A two-dimensional donor in a magnetic field, with a flux line: moment bounds

In effective atomic units H = ½(p + A)² − 1/r in the continuum plane, with A_φ = r + 0.5/r and no spin. Enclose E, the lowest level that goes as e^(imφ) with m = 0 and vanishes at the origin.

Bounds are rounded outwards (lower ones down, upper ones up). Gaps and percentages come from the printed numbers.

The radial potential is 0.125/r² − 1/r + 0.5 + ½r². Without the charge, the lowest radial function is g = r^(1/2) exp(−½r²), at 2. Write E = 2 − b. Then b > 0, and dropping the r² term gives b ≤ 2.

The true radial function ψ is positive, so μⱼ = ∫rʲgψ dr are moments of a positive measure. Testing the equation against rʲg gives (b + j)μⱼ₊₁ = μⱼ + ½j(j + 1)μⱼ₋₁. From μ₀ = 1,
  μ₁ = 1/b
  μ₂ = (μ₁ + μ₀)/(b + 1) = (1 + b)/[b(1 + b)]
  μ₃ = (μ₂ + 3μ₁)/(b + 2) = (4 + 4b)/[b(1 + b)(2 + b)]
  μ₄ = (μ₃ + 6μ₂)/(b + 3) = (16 + 22b + 6b²)/[b(1 + b)(2 + b)(3 + b)]
  μ₅ = (μ₄ + 10μ₃)/(b + 4) = (136 + 182b + 46b²)/[b(1 + b)(2 + b)(3 + b)(4 + b)]
  μ₆ = (μ₅ + 15μ₄)/(b + 5) = (1096 + 1742b + 736b² + 90b³)/[b(1 + b)(2 + b)(3 + b)(4 + b)(5 + b)]

So every Hankel determinant of the moments is positive. Each is cleared of positive factors here, and solved within the interval left so far.
  μ₀μ₂ − μ₁²: −1 + b > 0, so b ≥ 1.0000.
  μ₁μ₃ − μ₂²: 2 − b > 0, which gains nothing at this precision.
  3×3, from μ₀ to μ₄: 4 − 20b + 7b² + 5b³ > 0, so b ≥ 1.2639.
  3×3, from μ₁ to μ₅: 176 + 196b − 80b² − 93b³ − 17b⁴ > 0, so b ≤ 1.3636.
  4×4, from μ₀ to μ₆: 10496 + 11392b − 12416b² − 18396b³ − 1904b⁴ + 5793b⁵ + 3123b⁶ + 627b⁷ + 45b⁸ > 0, so b ≥ 1.3135.

To illustrate, take b a little off the final result. At b = 1.31, μ₁ to μ₆ are 0.763359, 0.763359, 0.922488, 1.27671, 1.97770 and 3.34840, and the matrix from μ₀ has pivots 1.00, 0.181, 0.0549 and −0.021. At b = 1.33, μ₁ to μ₇ are 0.751880, 0.751880, 0.903159, 1.25045, 1.92909, 3.26790 and 5.97254, and the matrix from μ₁ has pivots 0.752, 0.151, 0.0469 and −0.072. So both are excluded.

Exact root isolation continues this, with abs(b) taken at the last upper bound:
last moment | degree in b | b ≥ | b ≤ | gap/abs(b) | seconds
μ₂ | 1 | 1.0 | 2.0 | 0.76 | <0.001
μ₃ | 1 | 1.0 | 2.0 | 0.76 | <0.001
μ₄ | 3 | 1.26 | 2.00 | 0.56 | <0.001
μ₅ | 4 | 1.263 | 1.364 | 0.076 | 0.001
μ₆ | 8 | 1.313 | 1.364 | 0.039 | 0.005
μ₇ | 10 | 1.313 | 1.324 | 0.0083 | 0.006
μ₈ | 15 | 1.3196 | 1.3240 | 0.0033 | 0.009
μ₉ | 17 | 1.31965 | 1.32064 | 7.5e-4 | 0.01
μ₁₀ | 24 | 1.32026 | 1.32064 | 2.9e-4 | 0.03
μ₁₁ | 27 | 1.320269 | 1.320357 | 6.7e-5 | 0.03
μ₁₂ | 35 | 1.320326 | 1.320357 | 2.3e-5 | 0.08
μ₁₃ | 38 | 1.3203261 | 1.3203336 | 5.7e-6 | 0.1
μ₁₄ | 48 | 1.3203310 | 1.3203336 | 2.0e-6 | 0.2
So 0.6796664 ≤ E ≤ 0.6796690. First-order theory gives b ≈ Γ(1)/Γ(3/2) ≈ 1.128, which understates the binding by 15%.